BN¹¹⁺ at a bond length of 0.5, 4fσ state: a lower bound for an excited state, by cutting at its nodes

An electron moves around two fixed nuclei on the z axis: A, of charge 7, at z = −0.25, and B, of charge 5, at z = 0.25. Its distances are a from A and b from B. In atomic units, without the constant Coulomb energy between A and B,
  H = −∇²/2 + V, with V = −7/a − 5/b.
Use the prolate spheroidal coordinates λ = 2(a + b) and μ = 2(a − b), and let p = λ² − μ², so that λ ≥ 1, −1 ≤ μ ≤ 1 and V = 8μ/p − 48λ/p. The eigenfunctions with angular momentum 0 about the axis can be taken to be a function of λ times a function of μ. E is the energy of the one with no nodes in λ and three nodes in μ, named here by its united-atom limit. Numerically, E ≈ −4.63595 (computed). The task is to prove E ≥ −4.65 without a basis set.

On functions of λ and μ, 0.125p(H + 4.65) acts as the sum of
  L = −(λ² − 1)∂²/∂λ² − 2λ∂/∂λ + 0.58125λ² − 6λ and
  M = −(1 − μ²)∂²/∂μ² + 2μ∂/∂μ + μ − 0.58125μ².
Let F be L's eigenvalue with no nodes, and G be M's with three nodes. If −4.65 is replaced by a higher energy, F + G falls, because p > 0, and it vanishes at E. So the claim is that F + G ≥ 0. Numerically F ≈ −11.6755 and G ≈ 11.7149, so the two lower bounds can afford to lose 0.0394 between them.

To bound an eigenvalue with n nodes, cut the range at any n points. Vanishing there is n conditions, so by the min–max principle the eigenvalue is at least the lowest of the pieces' own lowest eigenvalues, for functions that vanish at the cuts. Nothing is lost if the cuts are at the true nodes. By Barta's inequality, a piece's lowest eigenvalue is at least the infimum of w = Lφ/φ, or Mφ/φ, for any smooth φ that is positive inside it. Take φ to be exp(−S) times a factor that vanishes at the cuts, with separate coefficients in S on each piece. Each round works on one variable, and first tries moving its cuts, if any are free to move. If there are none, or that wins back too little of the loss, it adds a term instead. The terms to try are drawn at random from a short list, with some constants sized from the computed mean of λ. They are judged by the total over the pieces, since moving the cuts can share out a gain. Optimized values are only computed. The losses come from the printed numbers, as does the final percentage, which is rounded up.

λ needs no cut.
On λ ≥ 1, with φ = exp(−αλ),
  w = −α²(λ² − 1) + (2α − 6)λ + 0.58125λ².
The best choice is α ≈ 0.201, for which inf w ≈ −14.44.

First cut μ at the nodes of the united atom's spherical harmonic, μ = −0.77, 0 and 0.77.
On −1 ≤ μ ≤ −0.77, with φ = (−0.77 − μ) exp(−αμ),
  w = −α²(1 − μ²) + (1 − 2α)μ − 0.58125μ² − 2α(1 − μ²)/(−0.77 − μ) − 2μ/(−0.77 − μ).
The best choice is α ≈ 1.59, for which inf w ≈ 10.12.
On −0.77 ≤ μ ≤ 0, with φ = −μ(0.77 + μ) exp(−αμ),
  w = −α²(1 − μ²) + (1 − 2α)μ − 0.58125μ² + (−2 + 1.54μ + 6μ²)/(μ(0.77 + μ)) − 2α(1 − μ²)(−0.77 − 2μ)/(μ(0.77 + μ)).
The best choice is α ≈ 0.831, for which inf w ≈ 11.06.
On 0 ≤ μ ≤ 0.77, with φ = μ(0.77 − μ) exp(−αμ),
  w = −α²(1 − μ²) + (1 − 2α)μ − 0.58125μ² − (−2 − 1.54μ + 6μ²)/(μ(0.77 − μ)) + 2α(1 − μ²)(0.77 − 2μ)/(μ(0.77 − μ)).
The best choice is α ≈ −0.759, for which inf w ≈ 11.88.
On 0.77 ≤ μ ≤ 1, with φ = (μ − 0.77) exp(−αμ),
  w = −α²(1 − μ²) + (1 − 2α)μ − 0.58125μ² + 2α(1 − μ²)/(μ − 0.77) + 2μ/(μ − 0.77).
The best choice is α ≈ −1.54, for which inf w ≈ 11.99.

Round 1. The bounds lose 2.8 on F and 1.6 on G, so work on F. The best S is about 0.2λ, for which w is −5.5, −9.0, −13.1, −11.0 and 47.8 at λ = 1.1, 2, 3.6, 7.7 and 15.9. Try another term in S:
  term | inf w
  1/(5 + λ) | −12.11
  1/(1 + λ) | −12.03
  1/λ | −12.99
Keep 1/(1 + λ), so that S = αλ + β/(1 + λ).

Round 2. The bounds lose 0.35 on F and 1.6 on G, so work on G. The lowest piece is −1 ≤ μ ≤ −0.77. A piece's level rises as it shrinks, so adjust the cuts numerically, towards equal bounds. Rounded, the new cuts are at μ = −0.79, −0.041 and 0.757, and inf w on the pieces is 11.30, 11.34, 11.31 and 11.33.

Round 3. The bounds lose 0.35 on F and 0.41 on G, so work on G. An attempt to move the cuts gains little. The piece whose bound is furthest below its own computed level is −0.041 ≤ μ ≤ 0.757, where the best S is about −0.68μ, for which w is 32.60, 12.64, 11.32, 11.63 and 13.45 at μ = 0, 0.17, 0.36, 0.53 and 0.69. Try another term in S:
  term | inf w on each piece
  1/(2 + μ) | 11.431, 11.591, 11.889, 11.488
  ln(2 − μ) | 11.451, 11.826, 11.625, 11.468
  μ³ | 11.441, 11.598, 11.563, 11.473
  μ² | 11.447, 11.750, 11.750, 11.481
  ln(2 + μ) | 11.436, 11.636, 11.848, 11.485
Keep μ², which has the highest total, so that S = αμ + βμ².

Round 4. The bounds lose 0.35 on F and 0.27 on G, so work on F. The best S is about 0.481λ + 11.16/(1 + λ), for which w is −10.78, −11.96, −11.68, −11.11 and 17.59 at λ = 1.1, 2, 3.6, 7.7 and 15.9. Try another term in S:
  term | inf w
  1/λ | −11.8578
  ln(1 + λ) | −11.7231
  λ³ | not tried, as it would send w to −∞ for large λ
  λ² | not tried, as it would send w to −∞ for large λ
  ln(λ) | −11.6986
Keep ln(λ), so that S = αλ + β/(1 + λ) + γ ln(λ).

Round 5. The bounds lose 0.023 on F and 0.27 on G, so work on G. The lowest piece is −1 ≤ μ ≤ −0.79. A piece's level rises as it shrinks, so adjust the cuts numerically, towards equal bounds. Rounded, the new cuts are at μ = −0.7924, −0.0414 and 0.7596, and inf w on the pieces is 11.605, 11.610, 11.606 and 11.609.

Round 6. The bounds lose 0.023 on F and 0.11 on G, so work on G. An attempt to move the cuts gains little. The piece whose bound is furthest below its own computed level is −0.0414 ≤ μ ≤ 0.7596, where the best S is about −0.92μ + 0.245μ², for which w is 21.22, 11.92, 11.62, 11.79 and 11.87 at μ = 0, 0.17, 0.36, 0.54 and 0.7. Try another term in S:
  term | inf w on each piece
  μ³ | 11.617, 11.749, 11.776, 11.623
  1/(2 − μ) | 11.618, 11.761, 11.754, 11.622
  1/(2 + μ) | 11.616, 11.732, 11.792, 11.623
  ln(2 + μ) | 11.617, 11.736, 11.788, 11.623
  μ⁶ | 11.617, 11.710, 11.720, 11.622
Keep μ³, which has the highest total, so that S = αμ + βμ² + γμ³.

Round 7. The bounds lose 0.023 on F and 0.098 on G, so work on G. The lowest piece is −1 ≤ μ ≤ −0.7924. A piece's level rises as it shrinks, so adjust the cuts numerically, towards equal bounds. Rounded, the new cuts are at μ = −0.79365, −0.04186 and 0.76116, and inf w on the pieces is 11.7011, 11.7015, 11.7015 and 11.7013.

Round 8. The bounds lose 0.023 on F and 0.014 on G, so work on F. The best S is about 0.75107λ + 0.39/(1 + λ) − 2.77 ln(λ), for which w is −10.204, −11.596, −11.696, −11.691 and −10.751 at λ = 1.1, 2, 3.6, 7.7 and 15.9. Try another term in S:
  term | inf w
  ln(1 + λ) | −11.6856
  ln(5 + λ) | −11.6985
  λ³ | not tried, as it would send w to −∞ for large λ
Keep ln(1 + λ), so that S = αλ + β/(1 + λ) + γ ln(λ) + δ ln(1 + λ).

The bounds are now about −11.6856 and 11.7011, whose sum is safely positive. So it is enough to prove F ≥ −11.693 and G ≥ 11.693. On each piece, try subsets of the terms, and keep the fewest that leave room for rounding. Round their coefficients one at a time, optimizing the rest again. With these rounded coefficients, each piece's inequality is one for a polynomial on an interval, and is proved by Bernstein subdivision:
  λ ≥ 1: φ = exp(−S) with S = 0.762λ − 2.42/(1 + λ) − 4.47 ln(λ) + 1.5 ln(1 + λ) gives w ≥ −11.693
  −1 ≤ μ ≤ −0.79365: φ = (−0.79365 − μ) exp(−S) with S = 4.635μ + 2.17μ² + 0.5μ³ gives w ≥ 11.693
  −0.79365 ≤ μ ≤ −0.04186: φ = (0.79365 + μ)(−0.04186 − μ) exp(−S) with S = 1.377μ + 0.58μ² + 0.2μ³ gives w ≥ 11.693
  −0.04186 ≤ μ ≤ 0.76116: φ = (0.76116 − μ)(0.04186 + μ) exp(−S) with S = −1.08μ + 0.55μ² − 0.2μ³ gives w ≥ 11.693
  0.76116 ≤ μ ≤ 1: φ = (μ − 0.76116) exp(−S) with S = −3.814μ + 1.78μ² − 0.4μ³ gives w ≥ 11.693
Hence F + G ≥ 0, and E ≥ −4.65, which is within 0.31% of the computed E.